Replacing the long-range repulsion in a 12-dot piece of the triangular lattice by a short-range lower bound

The dots, with one orbital each, lie on a triangular grid:

   1       2       3
 4   5   6   7   8   9
      10  11  12

The 19 nearest-neighbour bonds are 4–5–6–7–8–9, 10–11–12, 1–4, 1–5, 2–6, 2–7, 3–8, 3–9, 5–10, 6–10, 6–11, 7–11, 7–12 and 8–12. The Hamiltonian is H = −t Σ hᵢⱼ + U Σ nᵢ↑nᵢ↓ + Σ Vᵢⱼnᵢnⱼ, where hᵢⱼ = Σσ (c†ᵢσ cⱼσ + h.c.) hops along a bond. Here t = 1 and U = 12, so energies are in units of t. The last sum has each pair of dots once. At r spacings apart, Vᵢⱼ is 3/r rounded to 0.01.

E₀ is the lowest energy of this finite extended Hubbard model with four electrons. How much of the repulsion can a short-range model keep, while staying below it as an operator?

Bounds are rounded outwards (lower ones down, upper ones up), and the uniform repulsion W is rounded down. Errors come from the printed numbers.

Up to one-body terms the repulsion is ½Σᵢⱼ Vᵢⱼnᵢnⱼ, with Vᵢᵢ = U. Some of its rows are:
dot 1: 12.00, 1.50, 0.75, 3.00, 3.00, 1.73, 1.13, 0.83, 0.65, 1.50, 1.13, 0.87
dot 2: 1.50, 12.00, 1.50, 1.13, 1.73, 3.00, 3.00, 1.73, 1.13, 1.50, 1.73, 1.50
dot 4: 3.00, 1.13, 0.65, 12.00, 3.00, 1.50, 1.00, 0.75, 0.60, 1.73, 1.13, 0.83
dot 5: 3.00, 1.73, 0.83, 3.00, 12.00, 3.00, 1.50, 1.00, 0.75, 3.00, 1.73, 1.13
dot 6: 1.73, 3.00, 1.13, 1.50, 3.00, 12.00, 3.00, 1.50, 1.00, 3.00, 3.00, 1.73
dot 10: 1.50, 1.50, 0.87, 1.73, 3.00, 3.00, 1.73, 1.13, 0.83, 12.00, 3.00, 1.50

Put xᵢ = nᵢ − ρᵢ, with ρ = (0.39, 0.2, 0.39, 0.45, 0.26, 0.34, 0.34, 0.26, 0.45, 0.29, 0.34, 0.29) rounded from the symmetry-averaged density of H's numerical ground state and adjusted so that Σxᵢ = 0; all eigenvalues below are on such neutral vectors. If V − W is positive semidefinite on them, dropping ½x·(V − W)x can only lower the energy. This is Onsager's argument, and it leaves the repulsion W and a one-body potential. The simpler model's ground state, tried in the full H, also gives an upper bound. A uniform on-site W can be as large as V's least eigenvalue, 7.853, whose charge pattern is (0.11, −0.22, 0.11, 0.07, −0.37, 0.28, 0.28, −0.37, 0.07, 0.30, −0.55, 0.30). With W = 7.85, the dropped term's mean in H's numerical ground state is spread over V's eigenvectors as follows.

eigenvalue v | ⟨x²⟩ along it | ½(v − 7.85)⟨x²⟩
7.853 | 0.2898 | 0.0004
7.989 | 0.2947 | 0.020
8.463 | 0.2920 | 0.089
8.586 | 0.2599 | 0.096
8.945 | 0.3907 | 0.214
9.018 | 0.3999 | 0.234
9.053 | 0.2695 | 0.162
10.852 | 0.1628 | 0.244
11.294 | 0.1890 | 0.325
13.779 | 0.0736 | 0.218
16.828 | 0.0533 | 0.239

A small semidefinite program then chooses, for each of three ranges, a W that is positive semidefinite on neutral vectors and makes that mean nearly least, and V − W ⪰ 0 is checked exactly after rounding. The table has one entry of each symmetry class where some W isn't 0.

dot or pair | V | W on-site | W up to one bond | W up to two bonds
1 | 12.00 | 8.64 | 10.26 | 11.13
2 | 12.00 | 8.62 | 9.84 | 9.33
4 | 12.00 | 8.98 | 10.42 | 11.37
5 | 12.00 | 7.69 | 9.44 | 10.98
6 | 12.00 | 7.80 | 9.49 | 10.34
10 | 12.00 | 8.57 | 9.59 | 10.66
11 | 12.00 | 7.05 | 9.84 | 10.13
1–4 | 3.00 | 0 | 1.55 | 2.38
1–5 | 3.00 | 0 | 1.04 | 2.16
2–6 | 3.00 | 0 | 0.92 | 1.07
4–5 | 3.00 | 0 | 1.07 | 2.25
5–6 | 3.00 | 0 | 0.80 | 1.69
5–10 | 3.00 | 0 | 0.80 | 1.87
6–7 | 3.00 | 0 | 0.86 | 1.36
6–10 | 3.00 | 0 | 0.87 | 1.54
6–11 | 3.00 | 0 | 0.86 | 1.32
10–11 | 3.00 | 0 | 1.08 | 1.44
1–6 | 1.73 | 0 | 0 | 0.60
1–10 | 1.50 | 0 | 0 | 0.59
2–5 | 1.73 | 0 | 0 | 0.20
2–10 | 1.50 | 0 | 0 | −0.13
2–11 | 1.73 | 0 | 0 | −0.02
4–6 | 1.50 | 0 | 0 | 0.50
4–10 | 1.73 | 0 | 0 | 0.91
5–7 | 1.50 | 0 | 0 | 0.19
5–11 | 1.73 | 0 | 0 | 0.34
6–12 | 1.73 | 0 | 0 | 0.27
10–12 | 1.50 | 0 | 0 | 0.19

Each interacting model's energy is certified by Cholesky factorization in every spin sector, in about 1.9 s. The best determinant found, which breaks spin symmetry with |n↑ − n↓| up to 0.46, gives −0.717, which is 0.720 above the last row's upper bound. Errors are measured from that bound, as shares of this correlation energy.

W | largest eigenvalue of V − W | dropped term's mean in H's state | Σ⟨nᵢ↑nᵢ↓⟩ in the simpler model | E₀ ≥ | E₀ ≤ | lower bound's error
none (Hartree) | 16.83 | 12.343 | 0.37 | −15.337 | 1.908 | 1931%
uniform on-site | 8.98 | 1.841 | 0.06 | −3.433 | −1.226 | 277%
on-site | 8.48 | 1.302 | 0.06 | −2.887 | −1.239 | 201%
up to one bond | 4.36 | 0.427 | 0.04 | −1.879 | −1.421 | 61%
up to two bonds | 0.79 | 0.145 | 0.04 | −1.585 | −1.434 | 21%
all of V | 0.00 | 0.000 | 0.04 | −1.438 | −1.437 | –

Cutting V off in the fluctuations x, while keeping the one-body potential, isn't safe. Taking U alone or U and the bonds' Vᵢⱼ as W leaves least eigenvalues of −4.15 and −4.80 in V − W, and gives energies of about 2.116 and −1.266, both above E₀.